The scattering length of the tail 1/r⁴ + 4/r⁸ outside a hard core in the s wave, bounded by its Born series

In the continuum in three dimensions, H = −∇² + g v(r) (ħ = 1, mass ½), with v(r) = 1/r⁴ + 4/r⁸ outside a hard core at r = 1, where the wavefunction vanishes. At zero energy and ℓ = 0 the radial function R approaches 1 − a/r. How tightly do N Born terms confine a at g = −3.9 and g = 10, and what changes with v divided by r²?

Bounds are rounded outwards (lower ones down, upper ones up), as is the limit on the eigenvalues x, but coefficients in formulas go to the nearest. Percentages, except shares of μ, come from the printed numbers.

Expand r R = Σ(−g)ⁿfₙ from the free solution f₀ = r − 1. Later orders are bounded and solve −fₙ₊₁″ = v fₙ with fₙ₊₁(1) = 0. Then a = 1 + m₀g − m₁g² + m₂g³ − …, with mₙ = fₙ₊₁(∞).

v f₀ = 1/r³ − 1/r⁴ + 4/r⁷ − 4/r⁸
f₁ = 13/35 − 1/(2r) + 1/(6r²) − 2/(15r⁵) + 2/(21r⁶)
m₀ = 13/35 ≈ 0.3714286
v f₁ = 13/(35r⁴) − 1/(2r⁵) + 1/(6r⁶) + 52/(35r⁸) − 32/(15r⁹) + 16/(21r¹⁰) − 8/(15r¹³) + 8/(21r¹⁴)
f₂ = 32951/945945 − 13/(210r²) + 1/(24r³) − 1/(120r⁴) − 26/(735r⁶) + 4/(105r⁷) − 2/(189r⁸) + 2/(495r¹¹) − 2/(819r¹²)
m₁ = 32951/945945 ≈ 0.03483395
m₂ ≈ 0.004927348, m₃ ≈ 0.0007424631, m₄ ≈ 0.0001134764, m₅ ≈ 0.00001740541, m₆ ≈ 2.672197×10⁻⁶

These are moments of a positive measure μ on the eigenvalues x of the Birman–Schwinger kernel K = √v (−∇²)⁻¹ √v, and a − 1 = ∫ g dμ/(1 + gx). Here Tr K = 11/42 ≈ 0.26190 and Tr K² = 4451/171990 ≈ 0.025879, which exceeds each x², so 0 < x < 1/6.2. For g > −6.2, Jensen's inequality for dμ shows that 1 + (13g/35)/(1 + 32951g/351351) is below a for repulsion and above it for attraction. For x dμ it gives a ≤ 1 + 13g/35 − (32951g²/945945)/(1 + 0.141452g). For (1 − 6.2x)dμ, whose mean is (m₁ − 6.2m₂)/(m₀ − 6.2m₁) ≈ 0.0275598, it gives a ≥ 1 + 0.187496g/(1 + 0.0275598g) + 0.183933g/(1 + 5g/31). With m₀m₂ − m₁² ≈ 0.00061675, m₀m₃ − m₁m₂ ≈ 0.00010413 and m₁m₃ − m₂² ≈ 1.5842×10⁻⁶, the two-point Gauss rule sharpens the first formula to 1 + (13g/35 + 0.0278782g²)/(1 + 0.168840g + 0.00256855g²). Decimals are shown rounded, while these formulas, the Born sums and the bounds use unrounded ones. The tables use such rules for N moments, fixing nodes at the ends of the range as needed (Radau, Lobatto), and gaps are relative to a − 1 as found by direct integration.

At g = −3.9 the sector has no bound state, since 3.9 < 6.2:
N | Born sum | lower | upper | gap
1 | −0.4486 | −2.91 | −0.44 | 92%
2 | −0.9784 | −1.88 | −1.28 | 22%
3 | −1.271 | −1.753 | −1.630 | 4.6%
4 | −1.442 | −1.721 | −1.6919 | 1.1%
5 | −1.545 | −1.7028 | −1.69722 | 0.21%
6 | −1.606 | −1.69791 | −1.697496 | 0.015%
7 | −1.643 | −1.697523 | −1.69750670 | 0.00060%
Direct integration (uncertified) gives −1.69750699, so the four-term sum misses by 9.5% and the Gauss rule by 0.21%.

At g = 10 the series diverges, its radius being below m₁/m₂ ≈ 7.070:
N | Born sum | lower | upper | gap
1 | 4.714 | 2.42 | 4.72 | 104%
2 | 1.231 | 2.91 | 3.39 | 22%
3 | 6.158 | 3.173 | 3.272 | 4.5%
4 | −1.266 | 3.2076 | 3.231 | 1.1%
5 | 10.08 | 3.2114 | 3.21549 | 0.18%
6 | −7.324 | 3.214761 | 3.21518 | 0.019%
7 | 19.40 | 3.214782 | 3.2148137 | 0.0014%
Direct integration (uncertified) gives 3.2148108, so the upper bound has 69% of the slack at N = 4.

With v divided by r²:
v f₀ = 1/r⁵ − 1/r⁶ + 4/r⁹ − 4/r¹⁰
f₁ = 31/630 − 1/(12r³) + 1/(20r⁴) − 1/(14r⁷) + 1/(18r⁸)
m₀ = 31/630 ≈ 0.04920635
v f₁ = 31/(630r⁶) − 1/(12r⁹) + 311/(1260r¹⁰) − 17/(42r¹³) + 23/(90r¹⁴) − 2/(7r¹⁷) + 2/(9r¹⁸)
f₂ = 716389/275675400 − 31/(12600r⁴) + 1/(672r⁷) − 311/(90720r⁸) + 17/(5544r¹¹) − 23/(14040r¹²) + 1/(840r¹⁵) − 1/(1224r¹⁶)
m₁ = 716389/275675400 ≈ 0.002598669
m₂ ≈ 0.0001685314, m₃ ≈ 0.00001126810
Now Tr K = 19/180 ≈ 0.10556 and Tr K² = 8669/1790100 ≈ 0.0048427, so 0 < x < 1/14.3. For g > −14.3, 1 + 0.0155221g/(1 + 0.0156632g) + 0.0336843g/(1 + 10g/143) ≤ a ≤ 1 + 31g/630 − 0.00259867g²/(1 + 0.0648530g). At g = −3.9 that is 0.75489 ≤ a ≤ 0.75519, around the integrated 0.7550381, a gap of 0.12% instead of 4.6%. The Gauss rule 1 + (31g/630 + 0.00112455g²)/(1 + 0.0756654g + 0.000571023g²) gives a ≤ 0.7550410. Numerically, the largest x is 1/14.84 instead of 1/6.511, and its share of μ 75% instead of 55%.